The monomer–dimer gas on the king's-move lattice with two types of bond

The infinite king's-move lattice has a site at each integer (r₁,r₂). Sites that differ by (1,0), (0,1) or (1,−1) share a bond of type 1, and those that differ by (1,1) share a bond of type 2. Dimers cover bonds, no two sharing a site, with activity 2z on type 1 and z on type 2, where z = 2. Bound the pressure p = lim (ln Z)/N per site.

Bounds are rounded outwards (lower ones down, upper ones up), and the gaps between them come from the printed numbers.

By Heilmann–Lieb the matching polynomial's roots are real, with squares x ≤ 4×13 = 52, as a path continues along bonds of total weight at most 13. So p is the mean of g(x) = ½ ln(1 + 2x), whose derivatives alternate in sign. By Godsil, ⟨xᵏ⟩ counts closed walks of length 2k on the tree of self-avoiding paths, each outward step weighted by its activity over z.

From any site, the paths of 1, 2, … steps weigh 14, 170, 1922, 21026, 226242, and the closed walks of 2, 4, … steps 14, 14² + 6×2×12 + 2×13 = 366, 14³ + 2×14×170 + 6×2×12² + 2×13² + 1922 = 11492, then 393734 and 14191484.
With four rings of 3 bonds per cell, of total weight 24, the mean first departs from that on the tree of all non-reversing paths at k = 3: 11636 − 6×24 = 11492.

For k = 0, 1, …, the moments mₖ = ⟨xᵏ⟩ begin 1, 14, 366, 11492, 393734, 14191484, 528672108, 20155618952. The means of (52 − x)xᵏ begin 38, 362, 7540, 203850, 6282684, 209285060.

A Gauss, Radau or Lobatto rule replaces the spectrum by a few weighted nodes with the same moments up to order K, fixing none, one or both ends of x's range as nodes. The others are the roots of a polynomial that is orthogonal under the weight which vanishes at those ends. The rule integrates a Hermite interpolant of g, whose remainder has one sign, so rules with a node at 0 give lower bounds and the others upper bounds.
K = 1: Lobatto gives (19/26) g(0) + (7/26) g(52), so p ≥ 0.626.
   Gauss gives g(14), so p ≤ 1.684.
K = 2: Radau gives (85/183) g(0) + (98/183) g(183/7), so p ≥ 1.064.
   Radau gives (722/807) g(181/19) + (85/807) g(52) ≈ 1.3413 + 0.2451, so p ≤ 1.587.
K = 3: Lobatto gives 0.3965 g(0) + 0.5576 g(3770/181) + 0.04590 g(52) ≈ 0 + 1.046 + 0.107, so p ≥ 1.153.
   Gauss, from the roots of 85x² − 3184x + 13466, gives 0.6705 g(4.860) + 0.3295 g(32.60) ≈ 0.795 + 0.691, so p ≤ 1.486.
K = 4: Radau, from the roots of 6733x² − 326551x + 3010145, gives 0.2999 g(0) + 0.4754 g(12.38) + 0.2247 g(36.12) ≈ 0 + 0.772 + 0.482, so p ≥ 1.254.
   Radau, from the roots of 38869x² − 1254205x + 4235525, gives 0.6063 g(3.832) + 0.3732 g(28.44) + 0.02046 g(52) ≈ 0.655 + 0.757 + 0.048, so p ≤ 1.460.
K = 5: Lobatto, from the roots of 605075x² − 26332236x + 207736245, gives 0.27068 g(0) + 0.45410 g(10.351) + 0.26613 g(33.168) + 0.0090862 g(52) ≈ 0 + 0.699 + 0.560 + 0.021, so p ≥ 1.280.
   Gauss, from the roots of 902709x³ − 53689178x² + 774708857x − 1569616678, gives 0.48865 g(2.413) + 0.34712 g(18.86) + 0.16423 g(38.20) ≈ 0.431 + 0.635 + 0.357, so p ≤ 1.423.

Gaps are relative to the last row's midpoint, p ≈ 1.36.
K | p ≥ | p ≤ | gap/p
6 | 1.315 | 1.412 | 7.1%
7 | 1.325 | 1.395 | 5.1%
8 | 1.340 | 1.390 | 3.7%
9 | 1.345 | 1.382 | 2.7%
These rules and 9 exact moments took 0.8 s. The Mayer series begins 14 − 366 + 45968/3 − 787468 ≈ −772497, with growing terms. Over a range of z, K = 8 gives:
z | p ≥ | p ≤
1/2 | 0.8278 | 0.8348
1 | 1.075 | 1.098
2 | 1.340 | 1.390
4 | 1.615 | 1.704
8 | 1.895 | 2.033
20 | 2.270 | 2.480

The covered share of the sites is ρ = ⟨zx/(1 + zx)⟩. Its derivatives in x alternate too, and the rules without the top node are Padé approximants. These are the first few.
ρ ≤ 14z/(1 + 14z) ≤ 0.9656
ρ ≥ 98z/(7 + 183z) ≥ 0.5254
ρ ≤ (1190z + 13466z²)/(85 + 3184z + 13466z²) ≤ 0.9325
ρ ≥ (94262z + 2107436z²)/(6733 + 326551z + 3010145z²) ≥ 0.6785
K = 9 gives 0.788 ≤ ρ ≤ 0.869. The Bethe approximation, which ignores rings, gives p ≈ 1.3705, and that is not excluded by the bounds.